Weighted clusters for the spin-3/2 Heisenberg model on the body-centred cubic lattice

Spins 3/2 sit on the infinite body-centred cubic lattice. Its 3D cell has one site (A), and A(1,0,0) is A shifted by (1,0,0) cells. Each cell's four bonds are equivalent, with J = 1: A–A(1,0,0), A–A(0,1,0), A–A(0,0,1), A–A(1,1,1).
H = Σ J Sᵢ·Sⱼ counts each bond once, with ħ = 1. Bound the ground-state energy per site, e.

Bounds are rounded outwards (lower ones down, upper ones up), and a tiny safety margin can shift even round values. Gaps and percentages come from the printed numbers.

Let c be the mean of ⟨S·S⟩ over the bonds. Then e = 4c. Adding angular momenta shows 8c ≥ −39/2 on an eight-arm star. Multiplying by 0.5 gives e ≥ −9.7500.

Any state bounds e from above. These repeat a unit along the given cell vectors, perhaps with commuting or disjoint gates on top, so that interval arithmetic can evaluate them on the infinite lattice.
optimized unit | repeated by | e ≤
two unentangled spins | (1,1,0) (1,0,1) (0,1,1) | −9 + 10⁻⁶
two spins with 8 commuting gates exp(−iθSᶻSᶻ), one a bond, in local axes | (1,1,0) (1,0,1) (0,1,1) | −9.3827
one 8-site cluster | (2,2,2) (1,0,−1) (0,2,0) | −9.1636
one 8-site cluster joined by four 2-site gates | (2,2,2) (1,0,−1) (0,2,0) | −9.2160

For Anderson's cluster bound, spread one cell's total coupling, 4 for c, over the matching terms in a cluster, to make an operator W. Averaged over its symmetry copies, ⟨W⟩ = e in the ground state, so e ≥ λ for its lowest eigenvalue λ. The weights can be tuned, and other terms added with weights that cancel over equivalent places, since neither changes that average. These are five of 17 clusters tried with tuned weights, each the best trade-off of bound and simplicity in its size range, except IV, picked as a weaker contrast:
I, A with three of its eight neighbours: A, A(0,−1,0), A(0,0,−1), A(1,1,1)
II, A with four of its eight neighbours: A, A(−1,0,0), A(0,−1,0), A(0,0,−1), A(1,1,1)
III, A with five of its eight neighbours: A, A(−1,0,0), A(1,0,0), A(0,−1,0), A(0,0,−1), A(1,1,1)
IV, a square with two of its 22 neighbours: A, A(1,0,0), A(1,1,0), A(0,1,0), A(0,0,−1), A(1,1,1)
V, a bond with five of its 14 neighbours: A, A(1,0,0), A(−1,0,0), A(2,0,0), A(0,−1,0), A(0,0,−1), A(1,1,1)

The table has certified lower bounds on e, with the number of free weights in brackets. The gap is from a row's best bound to the best trial state's energy, relative to that energy's magnitude, 9.3827.
cluster | sites | bonds | equal weights | tuned weights | added pair terms | added four-site terms | gap | seconds
I | 4 | 3 | −11.0001 | none free | none free | none free | 17% | <0.1
II | 5 | 4 | −10.5001 | none free | none free | none free | 12% | <0.1
III | 6 | 5 | −10.2001 | −10.2001 (2) | −10.2001 (6) | −10.2001 (8) | 8.7% | 0.2
IV | 6 | 8 | −10.5001 | none free | −10.5001 (2) | none free | 12% | 0.3
V | 7 | 6 | −10.5222 | −10.2001 (3) | −10.2001 (10) | not run | 8.7% | 2

Number the sites of III from 1 to 6. Equal weights put 0.8 for c on 1–2, 1–3, 1–4, 1–5, 1–6. For total Sᶻ = 4, 5, 6, 7, 8, W's lowest levels are −10.2000, −10.2000, −10.2000, −4.6000, 1.8000, and no other sector goes below the least of them. Interval Cholesky factorization proves W ≥ −10.2001, so e ≥ −10.2001.

No cluster here improves on the −9.7500 worked out above. So −9.7500 ≤ e ≤ −9.3827, which is 0.3827 to 0.7500 below the unentangled state's −9. Quantum Monte Carlo on 1000 sites at temperature 1/20 gives an uncertified −9.4475 ± 0.0015, 82% of the way from the lower bound to the upper.